Two bosons and an impurity in a one-dimensional trap

Two identical bosons A of mass 1 and an atom B of mass 1 move on a continuous line, each in a harmonic trap with ħ = ω = 1. Pairs repel by gδ(x − x′), with g(AA) = 2 and g(AB) = 1. E is the third level of odd parity of the internal motion, without the centre of mass's ½.

Bounds are rounded outwards (lower ones down, upper ones up). Gaps come from the printed numbers.

In mass-scaled coordinates this is a plane oscillator, where a pair of reduced mass μ makes a δ line of strength γ = g√μ: 2√(1/2) = 1.4142 for AA and 1√(1/2) = 0.70711 for AB. Each ordering fills a wedge of angle φ, with cos²φ = (1/2) × (1/2)/1² = 1/4 (60.00°) for AAB and cos²φ = (1/2) × (1/2)/1² = 1/4 (60.00°) for ABA. Free levels are 2, 4, 4, 6, 6, 6, 8, 8, …, and hard cores on all three pairs give 1 + 360°/60.00° in AAB, so 4 ≤ E ≤ 7.

In the free states with (3, 0) and (1, 2) quanta along and across AA, √π V = 1.4142 × [[1, 0], [0, 1/2]] + 2 × 0.70711 × [[29/128, −0.1218], [−0.1218, 79/128]] ≈ [[1.735, −0.172], [−0.172, 1.580]], with eigenvalues 1.469 and 1.846, so first order estimates 4 + 1.846/√π = 5.041.

Weinstein weakens each line by letting it act on only n Hermite modes. With G their free resolvent, each negative eigenvalue of 1/γ + G(ε) is a level lifted above ε. Take ε = 4.42 and the mode x exp(−x²/2), which leaves 2.92 for the motion across. On one line G = Γ(−1.21)/2Γ(−0.71) = −0.5298. Between lines whose directions differ by θ, √π G = Σⱼ C(2j, j) 4⁻ʲ cos²ʲ⁻¹θ (cos²θ − 2j sin²θ)/(2j + 2 − ε):
AA and AB, θ = 60.00°: √(1/4) × [−1/2.42 + (5/8)/0.42 − (33/128)/1.58 − (85/1024)/3.58 − 0.0246/5.58 + …], so the whole series gives G = 0.2491
AB and the other AB, θ = 180° − 60.00°: −√(1/4) × [−1/2.42 + (5/8)/0.42 − (33/128)/1.58 − (85/1024)/3.58 − 0.0246/5.58 + …], so G = −0.2491.
On AA and the normalized sum of the AB modes (whose coupling to AA gains √2), 1/γ + G = [[0.7071 − 0.5298, 0.3523], [0.3523, 1.4142 − 0.5298 − 0.2491]], with eigenvalues −0.014 and 0.826. Of three free levels under 4.42, two can stay, so E ≥ 4.42. At 4.47, [[0.259, 0.290], [0.290, 0.761]] lifts zero of three, too few.

Rayleigh–Ritz with polynomials in each wedge's polar coordinates gives upper bounds. Gaps are relative to the shift from 4, about 0.792.
n | trial functions | lower | upper | gap | time
1 | hard cores | 4.42 | 7.00 | 326% | 80 ms
2 | 12 | 4.78 | 5.20 | 53% | 80 ms
4 | 40 | 4.792022 | 4.792055 | 0.0042% | 90 ms
8 | 84 | 4.79203698 | 4.79203740 | 5.3×10⁻⁵% | 0.12 s
So 4.79203698 ≤ E ≤ 4.79203740. Eight modes give 4.438 without AA (whose trial ⟨V⟩ is 0.257) and 4.487 without AB (whose trial ⟨V⟩ is 0.350).

The same methods enclose the other low levels of this symmetry.
level | free | bounds (lower at n = 8) | all cores hard
lowest | 2 | [2.706008, 2.706025] | 1 + 180°/60.00° ≈ 4.000 in AAB
second | 4 | [4.626018, 4.626068] | 3 + 180°/60.00° ≈ 6.000 in AAB
fourth | 6 | [6.378060, 6.378063] | 1 + 360°/60.00° ≈ 7.000 in ABA
fifth | 6 | [6.574582, 6.574683] | 5 + 180°/60.00° ≈ 8.000 in AAB
sixth | 6 | [6.745805, 6.745808] | 3 + 360°/60.00° ≈ 9.000 in AAB

Scaling all couplings:
g(AA), g(AB) | lower at n = 16 | upper
0.2, 0.1 | 4.1008423 | 4.1008424
1, 0.5 | 4.4487434 | 4.4487435
4, 2 | 5.2825381 | 5.2825383
20, 10 | 6.4418321 | 6.4418322